Sums of squares for the bond-alternating XXZ chain

Each cell n ∈ ℤ has two spins ½, with Pauli matrices (Xₙ, Yₙ, Zₙ) and (X′ₙ, Y′ₙ, Z′ₙ), and

H = Σₙ [XₙX′ₙ + YₙY′ₙ + ZₙZ′ₙ + 0.25 (X′ₙXₙ₊₁ + Y′ₙYₙ₊₁) − 2 Z′ₙZₙ₊₁].

Bound the ground-state energy per cell, e, by writing H as a constant plus squares.

Bounds are rounded outwards (lower ones down, upper ones up). Gaps come from the printed numbers, unless stated otherwise.

Term by term, e ≥ −5.5. Anticommuting terms do better: (Z₁Z′₁ + 0.25X′₁X₂)² = 1.0625, (Y₁Y′₁ − 2Z′₁Z₂)² = 5 and (X₁X′₁ + 0.25Y′₁Y₂)² = 1.0625, so e ≥ −√1.0625 − √5 − √1.0625 ≥ −4.298.

A square A†A has a nonnegative mean, and a Pauli string's lies in [−1, 1]. Write ≃ for equality once summed over translates.
A = 8 + 4X₁X′₁ + Y′₁Y₂ − 8Z′₁Z₂ has A†A = 145 + 64X₁X′₁ + 16X′₁X₂ + 16Y′₁Y₂ − 128Z′₁Z₂.
The summand of H is then ≃ 0.015625 A†A − 2.265625 + Y₁Y′₁ + Z₁Z′₁, so e ≥ −2.265625 − 1 − 1 = −4.265625.

A better choice:
B = 3 − 5X₁X′₁ + 10Z₁Z′₁ + 3Z′₁Z₂ − 2Z₁Z₂ has B†B = 147 − 30X₁X′₁ + 100Y₁Y′₁ + 48Z₁Z′₁ − 22Z′₁Z₂ + 48Z₁Z₂.
C = 7 + 5X₁X′₁ + Y′₁Y₂ − 7Z′₁Z₂ − 2Z₁Z₂ has C†C = 128 + 70X₁X′₁ + 28Z₁Z′₁ + 14X′₁X₂ + 14Y′₁Y₂ − 98Z′₁Z₂ − 28Z₁Z₂.
The summand of H is then ≃ 0.01 B†B + 0.0182 C†C − 3.7996 + 0.026 X₁X′₁ + 0.0104 Z₁Z′₁ − 0.0048 X′₁X₂ − 0.0048 Y′₁Y₂ + 0.0036 Z′₁Z₂ + 0.0296 Z₁Z₂, so e ≥ −3.8788, after subtracting the sizes of the leftover strings.

Matrix-product states of bond dimension χ give e ≤ −3.539 (χ = 2), −3.549 (χ = 4) and −3.550 (χ = 8 to 32). From its unrounded means, the best has ⟨B†B⟩ = 10 and ⟨C†C⟩ = 10.54. With their weights these contribute 0.100 + 0.192 = 0.292 to its excess of about 0.329 over −3.8788, and the leftover strings the rest. The best product state found has −3.000, which puts the correlation energy at about 0.550. Gaps to −3.550 below are fractions of that.

A semidefinite program finds the best squares built from all strings, of limited length, in a window of sites (ordered 1, 1′, 2, …), with leftover terms of H bounded by their size:

most factors | most sites spanned | window | strings | e ≥ | gap | time
1 | 1 | 4 | 13 | −5.5 | 355% | 0.02 s
1 | 1 | 12 | 37 | −5.5 | 355% | 0.02 s
2 | 2 | 4 | 40 | −3.834 | 52% | 0.02 s
2 | 2 | 10 | 112 | −3.650 | 18% | 0.07 s
2 | 3 | 6 | 100 | −3.705 | 28% | 0.07 s
3 | 3 | 4 | 112 | −3.834 | 52% | 0.05 s
3 | 3 | 6 | 208 | −3.671 | 22% | 0.2 s
2 | 3 | 10 | 184 | −3.649 | 18% | 0.5 s
3 | 3 | 8 | 304 | −3.618 | 12% | 2 s
3 | 4 | 6 | 397 | −3.671 | 22% | 0.7 s
4 | 4 | 6 | 640 | −3.671 | 22% | 3 s

So −3.618 ≤ e ≤ −3.550. The lower bound comes from the row (3, 3, 8), by a separate certificate that is not printed. The row (2, 2, 10) falls from −3.650 to −3.770 when the squares may not use Zₙ anywhere and −3.770 without Z′ₙ. Dropping YₙX′ₙ, XₙY′ₙ, Y′ₙ, X′ₙ, Yₙ or Xₙ alone widens its unrounded gap by under 1%. Other strings, which it uses no more than these, were not tested.

uncertified mean | best row's optimum | trial state
XₙX′ₙ | −0.656 | −0.649
YₙY′ₙ | −0.656 | −0.649
ZₙZ′ₙ | −0.999 | −0.998
X′ₙXₙ₊₁ | −0.016 | −0.018
Y′ₙYₙ₊₁ | −0.016 | −0.018
Z′ₙZₙ₊₁ | 0.649 | 0.622
ZₙZₙ₊₁ | −0.649 | −0.623